Temple and Schur bounds for Ni₂Fe₂ as a butterfly

Sites 1, 2 are Ni²⁺ (s = 1); sites 3, 4 are Fe³⁺ (s = 5/2). H = Σ J Sᵢ·Sⱼ over 5 bonds (model values, cm⁻¹):
J = 24 on 1–3
J = 20 on 1–4, 2–3, 2–4
J = −5 on 1–2
Bound E(S), the lowest energy of total spin S, and find the ground state's spin.

Bounds are rounded outwards (lower ones down, upper ones up), and the squared elements w and the terms of Schur's sum are rounded up. Errors and differences come from the printed numbers.

With S(…) summing spins, H is H₀ = −5 S₁·S₂ + 20 S(1,2)·S(3,4) plus V = 4 S₁·S₃. If S(1,2) and S(3,4) have spins a and b, H₀ has Kambe's levels ε = −12.5 a(a+1) − 10 b(b+1) + 10 S(S+1) + 10. Also 4 S₁·S₃ ≥ −4×1×(5/2 + 1) = −14.

By Weyl, a sector's nth level is at least its nth ε − 14; ρ is this bound for n = 2. Its first Kambe state has ⟨H⟩ = η ≥ E, where each bond of V adds J × projection factors × the dot product of the groups it joins. V's squared elements w to other states follow from 6j symbols, and only nonzero ones are listed. Temple gives E ≥ η − Σw/(ρ − η) if η < ρ. The Schur complement gives E ≥ L if L < ρ and Σ w/(ε − 14 − L) ≤ η − L.

S = 3, 9 multiplets: (a, b) = (2, 5) at ε = −245, (2, 4) at −145, (1, 4) at −95, (2, 3) at −65, …
  η = −245 + 4×(1/2)×(1/2)×(−12) = −257, and ρ = −159.
  To (2, 4) at −145: w = 4²×11/24 < 7.334
  To (1, 4) at −95: w = 4²×55/72 < 12.23
  Temple: E ≥ −257 − 19.564/98 ≥ −257.200.
  Schur: L = −257.158 works, as 7.334/98.158 + 12.23/148.158 ≤ 0.0748 + 0.0826 = 0.1574 ≤ 0.158.

S = 2, 9 multiplets: (a, b) = (2, 4) at ε = −205, (2, 3) at −125, (1, 3) at −75, (2, 2) at −65, …
  η = −205 + 4×(1/2)×(1/2)×(−10) = −215, and ρ = −139.
  To (2, 3) at −125: w = 4²×5/7 < 11.43
  To (1, 3) at −75: w = 4²×10/7 < 22.86
  Temple: E ≥ −215 − 34.29/76 ≥ −215.452.
  Schur: L = −215.331 works, as 11.43/76.331 + 22.86/126.331 ≤ 0.1498 + 0.181 = 0.3308 ≤ 0.331.

Diagonalization certifies −257.143414 ≤ E(3) ≤ −257.143413. Errors from that upper end, relative to η − E ≈ −257 + 257.143413 = 0.143413, with Schur and Ritz keeping the lowest Kambe states exactly:
  Weyl: ≥ −259 (1295%)
  Temple: ≥ −257.200 (39%)
  1 state: ≥ −257.158 (10%), ≤ −257 (100%)
  2 states: ≥ −257.1478 (3.1%), ≤ −257.069 (52%)
  3 states: ≥ −257.143431 (0.013%), ≤ −257.14321 (0.14%)
Second-order perturbation theory, −257 − 7.334/100 − 12.23/150 ≈ −257.155, is too low by 8.1% of η − E.

For other spins Weyl gives E(1) ≥ −179 from (2, 3), E(4) ≥ −179 from (2, 5), E(0) ≥ −139 from (2, 2), and no less for the rest. So S = 3 is lowest, by between −215.331 + 257.143413 = 41.812413 and −215 + 257.143414 = 42.143414 cm⁻¹.